Four strictly correlated electrons in a dot of 11 squares

In the continuous plane, the density ρ is constant on unit squares, listed with their lowest corners: A (3,0) 0.2, B (1,1) 0.9, C (2,1) 0.5, D (3,1) 0.3, E (0,2) 0.4, F (1,2) 0.5, G (2,2) 0.4, H (3,2) 0.2, J (1,3) 0.3, K (2,3) 0.2, L (3,3) 0.1. Pairs at distance d repel with w = 1/d. V is the least mean repulsion of any plan, a joint distribution of the 4 positions with density ρ.

Bounds on V are rounded outwards (lower ones down, upper ones up). Gaps come from the printed numbers.

With ∫rρ = (8.3, 8.5) and ∫r²ρ ≈ 41.867, the mean d² of a pair is at most (2/3)(41.867 − 141.14/4) = 4.388, which would need a fixed centre of mass. As w is falling and convex in d², V ≥ 2.864.

A plan on cell centres becomes a continuous one, with the same distances, when all particles slide together across their cells. This one gives V ≤ 3.677:
probability | cells | d² | repulsion, rounded
0.2 | ABGJ | 5, 5, 13, 2, 4, 2 | 0.447 + 0.447 + 0.277 + 0.707 + 0.500 + 0.707 = 3.085
0.1 | BCEK | 1, 2, 5, 5, 4, 5 | 1.000 + 0.707 + 0.447 + 0.447 + 0.500 + 0.447 = 3.548
0.1 | BCFH | 1, 1, 5, 2, 2, 4 | 1.000 + 1.000 + 0.447 + 0.707 + 0.707 + 0.500 = 4.361
0.1 | BCFK | 1, 1, 5, 2, 4, 2 | 1.000 + 1.000 + 0.447 + 0.707 + 0.500 + 0.707 = 4.361
0.1 | BCFL | 1, 1, 8, 2, 5, 5 | 1.000 + 1.000 + 0.354 + 0.707 + 0.447 + 0.447 = 3.955
0.2 | BDEG | 4, 2, 2, 10, 2, 4 | 0.500 + 0.707 + 0.707 + 0.316 + 0.707 + 0.500 = 3.437
0.1 | BDFJ | 4, 1, 4, 5, 8, 1 | 0.500 + 1.000 + 0.500 + 0.447 + 0.354 + 1.000 = 3.801
0.1 | CEFH | 5, 2, 2, 1, 9, 4 | 0.447 + 0.707 + 0.707 + 1.000 + 0.333 + 0.500 = 3.694

For a lower bound, take any plan and round each coordinate up or down at random, independently and without bias, to a mesh of spacing h. That adds a variance of h²/6 on average, so if w″ ≤ κ the repulsion rises by at most κh²/6 for each pair and axis, or 2κh² in all. Lowering 1/d to (3c² − d²)/(2c³) for d < c makes κ = 2/c³. Whatever the plan, each cell's weight goes equally to its corners, giving node occupations m. So for any potential u on the nodes, the rounded plan costs at least the mesh bound, Σmu + min(repulsion − Σu), minimized over all their configurations. For h = 1 and c = 2.1, with an optimal u rounded:
y = 0, x = 3, 4: m = 0.05, 0.05; u = 0.207, 0
y = 1, x = 1, 2, 3, 4: m = 0.225, 0.35, 0.25, 0.125; u = 0.48, 0.683, 0.56, 0.223
y = 2, x = 0, 1, 2, 3, 4: m = 0.1, 0.45, 0.575, 0.35, 0.125; u = 0.314, 0.719, 0.918, 0.744, 0.34
y = 3, x = 0, 1, 2, 3, 4: m = 0.1, 0.3, 0.35, 0.225, 0.075; u = 0.243, 0.61, 0.761, 0.581, 0.215
y = 4, x = 1, 2, 3, 4: m = 0.075, 0.125, 0.075, 0.025; u = 0.257, 0.357, 0.229, 0.028
Rounded down, Σmu is 2.4132 and the minimum is 0.4215, with particles at (2, 2), (2, 2), (2, 2) and (4, 4).

Finer meshes, with upper bounds from sliding plans across cells of side h (the best of which stands for V in gap/V), give
h | nodes | c | mesh bound | 2κh², rounded up | V ≥ | V ≤ | gap/V | time
1 | 20 | 2.1 | 2.834 | 0.432 | 2.402 | 3.677 | 38% | 0.04 s
1/2 | 61 | 1.7 | 3.131 | 0.204 | 2.927 | 3.411 | 14% | 0.7 s
1/3 | 124 | 1.5 | 3.235 | 0.132 | 3.103 | 3.359 | 7.6% | 8 s

Averages over the finest plan (uncertified):
one electron in | the others' centre | nearest neighbour
A, around (3.5, 0.5) | (1.8, 2.3) | 2.0
B, around (1.5, 1.5) | (2.3, 2.3) | 1.3
C, around (2.5, 1.5) | (2.0, 2.4) | 1.3
D, around (3.5, 1.5) | (1.6, 2.3) | 1.6
E, around (0.5, 2.5) | (2.5, 1.9) | 1.5
F, around (1.5, 2.5) | (2.3, 2.1) | 1.3
G, around (2.5, 2.5) | (1.9, 1.9) | 1.4
H, around (3.5, 2.5) | (1.5, 2.1) | 1.7
J, around (1.5, 3.5) | (2.3, 1.7) | 1.6
K, around (2.5, 3.5) | (1.9, 1.8) | 1.7
L, around (3.5, 3.5) | (1.8, 1.9) | 2.0